Two electrons in a row of four wells, in one dimension

Two electrons (ħ = m = 1) move in the continuum on the whole line, in the potential v(x) = −4 exp(−(x + 3.75)²/0.5625) − 4.5 exp(−(x + 1.25)²/0.5625) − 4 exp(−(x − 1.25)²/0.5625) − 5 exp(−(x − 3.75)²/0.5625). They have the softened Coulomb repulsion w(r) = 2/√(r² + 0.25). E is the lowest singlet, and E′ the lowest triplet.

Bounds, including those on v, orbital energies and Onsager's cost, are rounded outwards (lower ones down, upper ones up). Tabulated gaps come from the printed numbers.

Cutting the line at ±7 with Neumann conditions can only lower E, and v ≥ −0.001 outside. With one or two electrons out there, their repulsion dropped and the rest bounded as below, the energy is at least −3.234 − 0.001 = −3.235 or −2 × 0.001 = −0.002. So a lower bound for |x| < 7 holds on the whole line, up to −3.235.

Inside the cuts, orbitals 1 to 4 have energies of at least −3.234, −2.859, −2.463, −2.440. Dropping w gives E ≥ −2 × 3.234 = −6.468.

Onsager: w is positive definite, so the two electrons with countercharges 0.4, 0.4, 0.3 and 0.6 at −3.75, −1.25, 1.25 and 3.75 have energy ≥ 0, self-terms included. In place of their repulsion, v gains 0.4w(|x + 3.75|) + 0.4w(|x + 1.25|) + 0.3w(|x − 1.25|) + 0.6w(|x − 3.75|), at a cost of ½(2 + 0.4² + 0.4² + 0.3² + 0.6²)w(0) + 0.46w(2.5) + 0.36w(5) + 0.24w(7.5) ≤ 6.108. The new levels inside the cuts give E ≥ −2 × 0.786 − 6.108 = −7.680, worse than dropping w.

A preliminary trial state gives E ≤ −5.68. Bazley's inequality w ≥ P[P(w + c)⁻¹P]⁻¹P − c holds for any projection P and shift c > 0. If P keeps the orbital products with energy under the cutoff −5.68 + c, all others stay at or above −5.68, and a finite matrix gives the bound. For the orbitals (1,1) alone, ⟨w⟩ ≈ 2.984 would become 1/0.20711 − 2 ≈ 2.828 at c = 2. The cutoff −3.68 keeps twelve singlets and gives −5.689. The final trial state's main configurations in the first eight orbitals have these uncertified weights.
orbitals | energy | in that matrix's lowest state | in the final trial state
(1,2) | −3.234 − 2.859 = −6.093 | 0.9897 | 0.9895
(1,3) | −3.234 − 2.463 = −5.697 | 0.0093 | 0.0093
(2,3) | −2.859 − 2.463 = −5.322 | 0.0003 | 0.0003
(1,4) | −3.234 − 2.440 = −5.674 | 0.0002 | 0.0002
all others | – | 0.0005 | 0.0007

Rayleigh–Ritz with walls at ±7 gives upper bounds, and gaps are relative to w's effect, 0.779.
c | cutoff | Neumann states | lower | upper | gap | time
2 | −3.68 | 12 | −5.68868 | −5.68802 | 0.085% | 40 ms
5 | −0.68 | 48 | −5.688574 | −5.688562 | 0.0015% | 60 ms
10 | 4.32 | 135 | −5.6885730 | −5.6885665 | 0.00083% | 70 ms
So −5.6885730 ≤ E ≤ −5.6885665. Even without w, the enclosures of the orbital energies would leave a gap of 8.3×10⁻⁶. The trial state has ⟨w⟩ ≈ 0.399 and largest natural occupations 1.007, 0.993, under 0.001, under 0.001, with 0.047, 0.944, 0.015 and 0.994 electrons nearest to x = −3.75, −1.25, 1.25 and 3.75.

The same method encloses the other state.
state | bound without w (inside the cuts) | main orbitals and weight | lower | upper | minus E
lowest triplet | −6.093 | (1,2), 99% | −5.688569 | −5.688557 | [−0.0000025, 0.0000160]

Other repulsions give:
w | E | E′ − E (≥ 0 by Lieb–Mattis)
0.2/√(r² + 0.25) | [−6.17136, −6.17133] | [0.11982, 0.11986]
0.5/√(r² + 0.25) | [−5.99053, −5.99052] | [0.00011, 0.00014]
1/√(r² + 0.25) | [−5.88922, −5.88920] | [0.00001, 0.00005]
3/√(r² + 0.25) | [−5.49045, −5.49043] | [0, 0.00002]